Building a superpotential for a string-breaking potential for bottomonium, one function at a time

In the continuum in three dimensions, H = −0.2∇² + V(r), in GeV and GeV⁻¹, for two quarks of mass 5, with V(r) = −0.5/r + 4(1 − e^(−0.05r)). Bound the lowest level E with ℓ = 0 and with ℓ = 1 by factorizing H. Errors are relative to the binding energy below V(∞) = 4.

Bounds are rounded outwards (lower ones down, upper ones up). Errors come from the printed numbers, unless stated otherwise.

For ℓ = 0 and any φ(r), let A = d/dr − 1/r + φ. On reduced radial functions H = 0.2A†A + L, where L = V + 0.2(φ′ + 2φ/r − φ²), so E ≥ inf L (Barta), as A†A ≥ 0. If the solution of Au = 0 has a finite norm and energy, it gives the upper bound ⟨L⟩. Maximizing inf L is a convex problem. Of 27 candidate terms, each step adds the one that does best and can be rounded and proved in interval arithmetic, with near ties going to the shorter formula. A few of the others, picked by rank, are compared with it, using unrounded and uncertified optima. The tables give each step's bounds, L at a few radii, and the time to round and prove the lower bound. Errors are measured from the middle of the node count's interval.

1. Alone, a constant leaves an error of 1.4%. Using 1/(2 + r) instead would make it 2.9 times as large, and using e^(−0.5r) instead would make it 3.5 times as large. With φ = 1.5, L = 0.1/r + 3.55 − 4e^(−0.05r) ≥ −0.17, tightest at r ≈ 0.72. Here u = r exp(−1.5r).
2. Adding r/√(4 + r²) removes 91% of the error. That gain would be 96% as large with e^(−0.5r), 76% with r e^(−0.25r²) and under 1% with 1/r. With φ = 1.251 + 0.63r/√(4 + r²), L = 0.0004/r + 3.6869998 − 4e^(−0.05r) + 0.378/√(4 + r²) − 0.315252r/√(4 + r²) − 0.07938r²/(4 + r²) − 0.126r²/(4 + r²)^(3/2) ≥ −0.1167, tightest at r ≈ 0.12 and 0.95. Here u = r exp(−1.251r − 0.63√(4 + r²)).
3. Adding r e^(−0.25r²) removes 93% of the error. That gain would be 79% as large with r/(4 + r²), 36% with e^(−r) and 3.7% with 1/r. With φ = 1.256 + 0.913r/√(4 + r²) − 0.1456r e^(−0.25r²), φ′ = 3.652/(4 + r²)^(3/2) + 0.0728(r² − 2)e^(−0.25r²) and L ≥ −0.11174, tightest at r ≈ 0.40 and 1.4.
4. Adding r/(0.25 + r²) removes 68% of the error. That gain would be 92% as large with 1/(0.5 + r). With φ = 1.2506 + 0.9204r/√(4 + r²) − 0.14734r e^(−0.25r²) + 0.00361r/(0.25 + r²), φ′ = 3.6816/(4 + r²)^(3/2) + 0.07367(r² − 2)e^(−0.25r²) − 0.01444(1 + 2r)(2r − 1)/(1 + 4r²)² and L ≥ −0.11147, tightest at r ≈ 0.14, 0.48, 1.0 and 1.8.

A validated node count gives −0.11134219 < E < −0.11134218.
step | lower | error | upper | error | L(0.1) | L(0.44) | L(0.86) | L(1.4) | L(3) | time
1 | −0.17 | 1.4% | −0.1064 | 0.12% | 0.570 | −0.136 | −0.165 | −0.108 | 0.141 | 8 ms
2 | −0.1167 | 0.13% | −0.11095 | 0.0095% | −0.1164 | −0.1147 | −0.1165 | −0.1113 | 0.008 | 50 ms
3 | −0.11174 | 0.0097% | −0.1113390 | 0.000077% | −0.1010 | −0.11172 | −0.11156 | −0.11171 | −0.0964 | 90 ms
4 | −0.11147 | 0.0031% | −0.1113393 | 0.000070% | −0.11137 | −0.11146 | −0.11145 | −0.11142 | −0.0972 | 0.2 s

Refitting without one term multiplies the final unrounded error by ∞ (a constant), 130 (r/√(4 + r²)), 41 (r e^(−0.25r²)) and 3.2 (r/(0.25 + r²)). At step 3 the dual optimum (uncertified), the lowest-energy distribution that these terms can't rule out, puts probabilities 0.503, 0.328 and 0.169 at r ≈ 0.426, 1.35 and 1.65. Its ⟨r⟩ ≈ 0.936 and ⟨V⟩ ≈ −0.581 compare with the true 0.939 and −0.582.

For ℓ = 1, L = V + 0.2(φ′ + 4φ/r − φ²).

1. Alone, a constant leaves an error of 1.6%. Using 1/(5 + r) instead would make it 1.6 times as large, and using e^(−0.2r) instead would make it 1.8 times as large. With φ = 1.2, L = 0.46/r + 3.712 − 4e^(−0.05r) ≥ 0.306, tightest at r ≈ 1.6. Here u = r² exp(−1.2r).
2. Adding e^(−0.2r) removes 99% of the error. That gain would be 99% as large with r/√(25 + r²). With φ = 2.66 − 2.014e^(−0.2r), L = 1.628/r + 2.58488 − 4e^(−0.05r) − 1.6112e^(−0.2r)/r + 2.223456e^(−0.2r) − 0.8112392e^(−0.4r) ≥ 0.36534, tightest at r ≈ 1.2 and 2.4. Here u = r² exp(−2.66r − 10.07e^(−0.2r)).
3. Adding r/√(25 + r²) removes 49% of the error. That gain would be 89% as large with r/(1 + r²). With φ = 3.4 − 2.7695e^(−0.2r) − 0.6299r/√(25 + r²), L = 2.22/r + 1.688 − 4e^(−0.05r) − 2.2156e^(−0.2r)/r + 3.8773e^(−0.2r) − 0.6299/√(25 + r²) + 0.856664r/√(25 + r²) − 1.53402605e^(−0.4r) − 0.69780322r e^(−0.2r)/√(25 + r²) − 0.079354802r²/(25 + r²) + 0.12598r²/(25 + r²)^(3/2) ≥ 0.36555, tightest at r ≈ 0.80 and 2.2.

A validated node count gives 0.36576720 < E < 0.36576721.
step | lower | error | upper | error | L(0.5) | L(1.1) | L(1.8) | L(2.6) | L(4) | time
1 | 0.306 | 1.6% | 0.380 | 0.39% | 0.731 | 0.344 | 0.312 | 0.377 | 0.552 | 6 ms
2 | 0.36534 | 0.012% | 0.3657698 | 0.000071% | 0.37157 | 0.36537 | 0.36548 | 0.36539 | 0.37124 | 30 ms
3 | 0.36555 | 0.0060% | 0.36576816 | 0.000026% | 0.36614 | 0.36564 | 0.36561 | 0.36569 | 0.36928 | 80 ms

At step 3 the dual optimum (uncertified), the lowest-energy distribution that these terms can't rule out, puts probabilities 0.21 and 0.79 at r ≈ 0.787 and 2.16. Its ⟨r⟩ ≈ 1.87 and ⟨V⟩ ≈ 0.0396 compare with the true 1.87 and 0.0397.

These factorizations alone put the excitation energy between 0.47688 and 0.47724.